Boundary terms in a cluster bound for the spinless t–V model on the orthogonal-dimer chain at n = 1/4

Spinless fermions move on an infinite one-dimensional lattice with sites A, B, C and D in each cell. Each cell's bonds, with the far end's cell offset in brackets, are of three types:
  α (sides): A–B, A–C, B–D, C–D, with t = 1, V = 0.5
  β (dimers): B–C, with t = 0.7, V = 0.35
  γ (dimers): D–A(1), with t = 0.7, V = 0.35
Each site has three bonds.

  H = Σ_bonds [−t T_ij + V n_i n_j],

with T_ij = c†_i c_j + h.c. and n_i = c†_i c_i. There are n = 1/4 fermions per site, or 1 per cell, and e is the ground-state energy per site.

Take the cluster A0 B0 C0 D0 A1 B1 C1, with sites numbered 1 to 7 in that order. Sites are named by position, so B1 is site B of cell 1. Which equalities between the means of equivalent operators raise its lower bound on e most, starting from equal weights?

Bounds are rounded outwards (lower ones down, upper ones up). Gaps and percentages come from the printed numbers.

Averaging a ground state over the lattice's symmetries keeps its energy and gives equivalent terms equal means. The equivalent sites are A ~ D and B ~ C. So if a cluster operator h has the same total coefficient, for each type of term, as one cell of H − μ Σ n_i, then 4e − μ = ⟨h⟩, which is at least the lowest level λ of h over all sectors of particle number. Each bound has its own best μ, and a cluster's means refer to a mixture of the lowest states of h with the right density. The cluster has the bonds α 12 13 24 34 56 57, β 23 67, γ 45. Equal weights give
  h = −(2/3)(T_12 + T_13 + T_24 + T_34 + T_56 + T_57) − 0.35(T_23 + T_67) − 0.7 T_45 + (1/3)(n_1 n_2 + n_1 n_3 + n_2 n_4 + n_3 n_4 + n_5 n_6 + n_5 n_7) + 0.175(n_2 n_3 + n_6 n_7) + 0.35 n_4 n_5 − μ[(2/3)(n_1 + n_4 + n_5) + 0.5(n_2 + n_3 + n_6 + n_7)],
and e ≥ −0.61902 at μ ≈ −1.96. The largest sector has 35 states. Some of the means that should agree are (uncertified)
  T_12 0.465, T_24 0.455, T_56 0.523;
  T_23 0.587, T_67 0.490;
  n_1 0.187, n_4 0.212, n_5 0.293;
  n_2 0.294, n_6 0.245.

Upper bounds come from trial states. Uncorrelated sites, filled at random, have energy 27/640. A Hartree–Fock state with about equal densities on equivalent sites gives e ≤ −0.60442. A matrix-product state of bond dimension 16 gives e ≤ −0.60461. A gap is the distance from a lower bound to −0.60461, relative to the energy 27/640 + 0.60461 ≈ 0.64680 gained over the uncorrelated sites.

If operators F and G are equivalent in the lattice, a multiple of F − G may be added to h, and the best one forces ⟨F⟩ = ⟨G⟩. Below, operators are averaged over the permutations generated by (6 7) and (2 3). For the five types of operator whose means disagree most, among simple ones on up to three orbitals, imposing just the most violated relation gives
  n_5 − n_1, with mean 0.106: e ≥ −0.61522;
  T_23 − T_67, with mean 0.097: e ≥ −0.61724;
  n_5 T_23 − n_4 T_67, with mean 0.079: e ≥ −0.61582;
  T_56 − T_24, with mean 0.068: e ≥ −0.61720;
  T_46 − T_25, with mean 0.068: e ≥ −0.61806.
Each step below makes such trials and keeps the best, reoptimizing all coefficients. An arrow is a translation, and ~ another symmetry.
step | F | G | their sites | ⟨F⟩, ⟨G⟩ before | both after | lower bound | its rise as a share of the starting gap
1 | n_5 | n_1 | A1 → A0 | 0.293, 0.187 | 0.243 | −0.61522 | 26%
2 | T_12 | T_24 | A0 B0 ~ B0 D0 | 0.521, 0.430 | 0.482 | −0.61281 | 17%
3 | n_4 | n_5 | D0 ~ A1 | 0.239, 0.217 | 0.225 | −0.61128 | 11%
4 | T_46 | T_25 | D0 B1 ~ B0 A1 | 0.143, 0.119 | 0.127 | −0.61110 | 1.2%
5 | T_23 | T_67 | B0 C0 → B1 C1 | 0.555, 0.548 | 0.552 | −0.61107 | 0.2%

Step 4 brings in operators that h did not contain. Rounded to three decimals, the final certificate, at μ = −1.813, adds to h
  0.856(n_5 − n_1) + 0.567(T_12 − T_24) + 0.49(n_4 − n_5) + 0.047(T_46 − T_25) + 0.029(T_23 − T_67).
With 0, 1, 2, … fermions the lowest levels are about 0.00, −0.631, −0.631, 0.13, 1.63, 3.42, 6.02, 9.95. The proved minimum gives e ≥ [−0.63133 − 1.813]/4 ≥ −0.61109. A separate certificate, not shown, has less rounded coefficients, and its own minimum over all particle numbers gives −0.61107.

Optimizing the weights of H's terms imposes 9 relations and gives −0.61107. Whole families add next to nothing to that. The trials were of n_i n_j, n_k T_ij, T_ij and n_k n_i n_j, alone and in combination.

The gap 0.00646 of the best bound splits among the terms of H by the difference of their uncertified means:
term | coefficient per site | mean in the bound | in the best trial state | part of the gap
T_ij on α bonds | −1 | 0.48010 | 0.48275 | −0.00265
n_i n_j on α bonds | 0.5 | 0.00368 | 0.00272 | −0.00048
T_ij on β bonds | −0.175 | 0.55241 | 0.57122 | −0.00329
n_i n_j on β bonds | 0.0875 | 0.00000 | 0.00000 | 0.00000
T_ij on γ bonds | −0.175 | 0.22346 | 0.15148 | 0.01260
n_i n_j on γ bonds | 0.0875 | 0.03381 | 0.03705 | 0.00028

Result: −0.61107 ≤ e ≤ −0.60461, a gap of 1.0%. The lower bound comes from the separate certificate for step 5.